Order of two Bloch levels at k = (1/2, 0, 0) in a base-centred orthorhombic lattice with space group Aem2

A particle in the infinite continuum has H = −∇² + V, with

V = 0.3 C₁ − 0.2 C₂ − 0.2 C₃ − 0.2 C₄
C₁ = cos x
C₂ = cos 2z
C₃ = sin 2z
C₄ = sin x sin y sin z

The coordinates are the phases bᵢ·r of the conventional cell's reciprocal basis, so ∇² = ∂x² + 1.5∂y² + 0.5∂z², with energies in units of ħ²b₁²/2m. Reciprocal vectors G = (h, j, l) have integer entries with j + l even, and |G|² = h² + 1.5j² + 0.5l².

At Bloch vector k = (1/2, 0, 0), sector A is even under (x, y, z) → (−x, y + π, z) and (−x, −y, z). Sector B is odd under (−x, y + π, z) and (−x, −y, z). Bound their lowest levels, E_A and E_B, and Δ = E_B − E_A.

Bounds are rounded outwards (lower ones down, upper ones up). Percentages, and bounds on Δ for this V, come from the printed numbers.

Term by term V ≥ −(0.3×1 + 0.2×1 + 0.2×1 + 0.2×1) = −0.9, and subdividing the cell proves V ≥ v = −0.594.

Sector A has symmetrized waves of kinetic energy 0.25, 2.25, 2.25, …, of which ten are needed.

function | kinetic energy t | mean square
f₁ = cos(x/2) | 0.25 | 1/2
f₂ = cos(3x/2) | 2.25 | 1/2
f₃ = sin(x/2) sin y sin z | 2.25 | 1/8
f₄ = cos(x/2) cos 2z | 2.25 | 1/4
f₅ = cos(x/2) sin 2z | 2.25 | 1/4
f₆ = sin(3x/2) sin y sin z | 4.25 | 1/8
f₇ = cos(3x/2) cos 2z | 4.25 | 1/4
f₈ = cos(3x/2) sin 2z | 4.25 | 1/4
f₉ = cos(5x/2) | 6.25 | 1/2
f₁₀ = sin(5x/2) sin y sin z | 8.25 | 1/8

C₁f₁ = (1/2) f₁ + (1/2) f₂
C₂f₁ = f₄
C₃f₁ = f₅
C₄f₁ = (1/2) f₃ + (1/2) f₆
Vf₁ = 0.15 f₁ + 0.15 f₂ − 0.1 f₃ − 0.2 f₄ − 0.2 f₅ − 0.1 f₆
C₁f₂ = (1/2) f₁ + (1/2) f₉
C₂f₂ = f₇
C₃f₂ = f₈
C₄f₂ = −(1/2) f₃ + (1/2) f₁₀
Vf₂ = 0.15 f₁ + 0.1 f₃ − 0.2 f₇ − 0.2 f₈ + 0.15 f₉ − 0.1 f₁₀

So f₁ has energy θ = 0.25 + 0.15 = 0.4, and squared couplings (after normalization) w₂ = 0.15² = 0.0225, w₃ = 0.1²/4 = 0.0025, w₄ = 0.2²/2 = 0.02, w₅ = 0.2²/2 = 0.02 and w₆ = 0.1²/4 = 0.0025. Orthogonal to f₁ and f₂, H ≥ t + v ≥ 2.25 − 0.594 = 1.656. So E = 0.3542 is a lower bound if the Schur complement of H − E on f₁ and f₂ is nonnegative. Each other function lowers that by at most the product of its couplings over t + v − E, which leaves 1/2 × [[a, b], [b, c]], with
a = 0.0458 − 0.0425/1.3018 − 0.0025/3.3018 ≥ 0.01239
c = 1.8958 − 0.0025/1.3018 − 0.04/3.3018 − 0.0225/5.3018 − 0.0025/7.3018 ≥ 1.87717
|b| = |0.15 + 0.0025/1.3018| ≤ 0.15193
As a > 0 and ac ≥ b², E_A ≥ 0.3542. From above, f₁ + u f₂ has energy (0.4 + 0.3 u + 2.25 u²)/(1 + u²), and u = −0.081 gives E_A ≤ 0.3880.

Sector B starts at t = 0.25, 2.25, 2.25, …, of which ten are needed.

function | t | mean square
g₁ = sin(x/2) | 0.25 | 1/2
g₂ = sin(3x/2) | 2.25 | 1/2
g₃ = cos(x/2) sin y sin z | 2.25 | 1/8
g₄ = sin(x/2) sin 2z | 2.25 | 1/4
g₅ = sin(x/2) cos 2z | 2.25 | 1/4
g₆ = cos(3x/2) sin y sin z | 4.25 | 1/8
g₇ = sin(3x/2) sin 2z | 4.25 | 1/4
g₈ = sin(3x/2) cos 2z | 4.25 | 1/4
g₉ = sin(5x/2) | 6.25 | 1/2
g₁₀ = cos(5x/2) sin y sin z | 8.25 | 1/8

C₁g₁ = −(1/2) g₁ + (1/2) g₂
C₂g₁ = g₅
C₃g₁ = g₄
C₄g₁ = (1/2) g₃ − (1/2) g₆
Vg₁ = −0.15 g₁ + 0.15 g₂ − 0.1 g₃ − 0.2 g₄ − 0.2 g₅ + 0.1 g₆
C₁g₂ = (1/2) g₁ + (1/2) g₉
C₂g₂ = g₈
C₃g₂ = g₇
C₄g₂ = (1/2) g₃ − (1/2) g₁₀
Vg₂ = 0.15 g₁ − 0.1 g₃ − 0.2 g₇ − 0.2 g₈ + 0.15 g₉ + 0.1 g₁₀

Here θ = 0.25 − 0.15 = 0.1, and w₂ = 0.15² = 0.0225, w₃ = 0.1²/4 = 0.0025, w₄ = 0.2²/2 = 0.02, w₅ = 0.2²/2 = 0.02 and w₆ = 0.1²/4 = 0.0025. Keeping g₁ and g₂, with E = 0.0624 below 2.25 − 0.594:
a = 0.0376 − 0.0425/1.5936 − 0.0025/3.5936 ≥ 0.01023
c = 2.1876 − 0.0025/1.5936 − 0.04/3.5936 − 0.0225/5.5936 − 0.0025/7.5936 ≥ 2.17054
|b| = |0.15 − 0.0025/1.5936| ≤ 0.14844
As a > 0 and ac ≥ b², E_B ≥ 0.0624. From above, g₁ + u g₂ has energy (0.1 + 0.3 u + 2.25 u²)/(1 + u²), and u = −0.069 gives E_B ≤ 0.0896.

So far −0.3256 ≤ Δ ≤ −0.2646, which already puts B lower. Now let P project on a sector's n functions of least kinetic energy, listed above or not. Ritz's upper bound ignores the rest. Schur's lower bound keeps the couplings to them, but lowers V to −0.594 among them. Aronszajn's lowers W = V + 0.594 ≥ 0 to WP(PWP)⁻¹PW, and also bounds the second level, which Temple's inequality needs.

sector | n | Ritz (upper) | Schur | Aronszajn | Temple | (upper − best lower)/splitting | time
A | 1 | 0.400 | 0.349 | 0.352 | 0.346 | 16% | 4 ms
A | 6 | 0.36692 | 0.36600 | 0.36602 | 0.36489 | 0.30% | 4 ms
A | 14 | 0.366178 | 0.366143 | 0.366143 | 0.366018 | 0.012% | 4 ms
A | 33 | 0.36614667 | 0.36614664 | 0.36614664 | 0.36614649 | 1.0×10⁻⁵% | 5 ms
B | 1 | 0.100 | 0.058 | 0.062 | 0.056 | 13% | 4 ms
B | 6 | 0.06918 | 0.06819 | 0.06821 | 0.06734 | 0.33% | 4 ms
B | 14 | 0.068373 | 0.068339 | 0.068340 | 0.068248 | 0.011% | 4 ms
B | 33 | 0.06834170 | 0.06834167 | 0.06834167 | 0.06834157 | 1.0×10⁻⁵% | 6 ms

Hence −0.29780500 ≤ Δ ≤ −0.29780494, and B is lower. Among all the levels at this k (uncertified), E_A is band 2 and E_B is band 1.

First-order perturbation theory gives Δ = −0.3. Second order gives 0.4 − 0.065/2 − 0.0025/4 ≈ 0.366875 for A, which is provably too high, by about 0.24% of |Δ|. For B it gives 0.1 − 0.065/2 − 0.0025/4 ≈ 0.066875, which is provably too low, by about 0.49% of |Δ|.

With λV in place of V, second order predicts Δ ≈ −0.3 λ.

λ | predicted | certified Δ
−1 | 0.300 | [0.297, 0.298]
0.25 | −0.0750 | [−0.0750, −0.0749]
0.5 | −0.150 | [−0.150, −0.149]
1 | −0.300 | [−0.298, −0.297]
2 | −0.600 | [−0.584, −0.583]
4 | −1.20 | [−1.08, −1.07]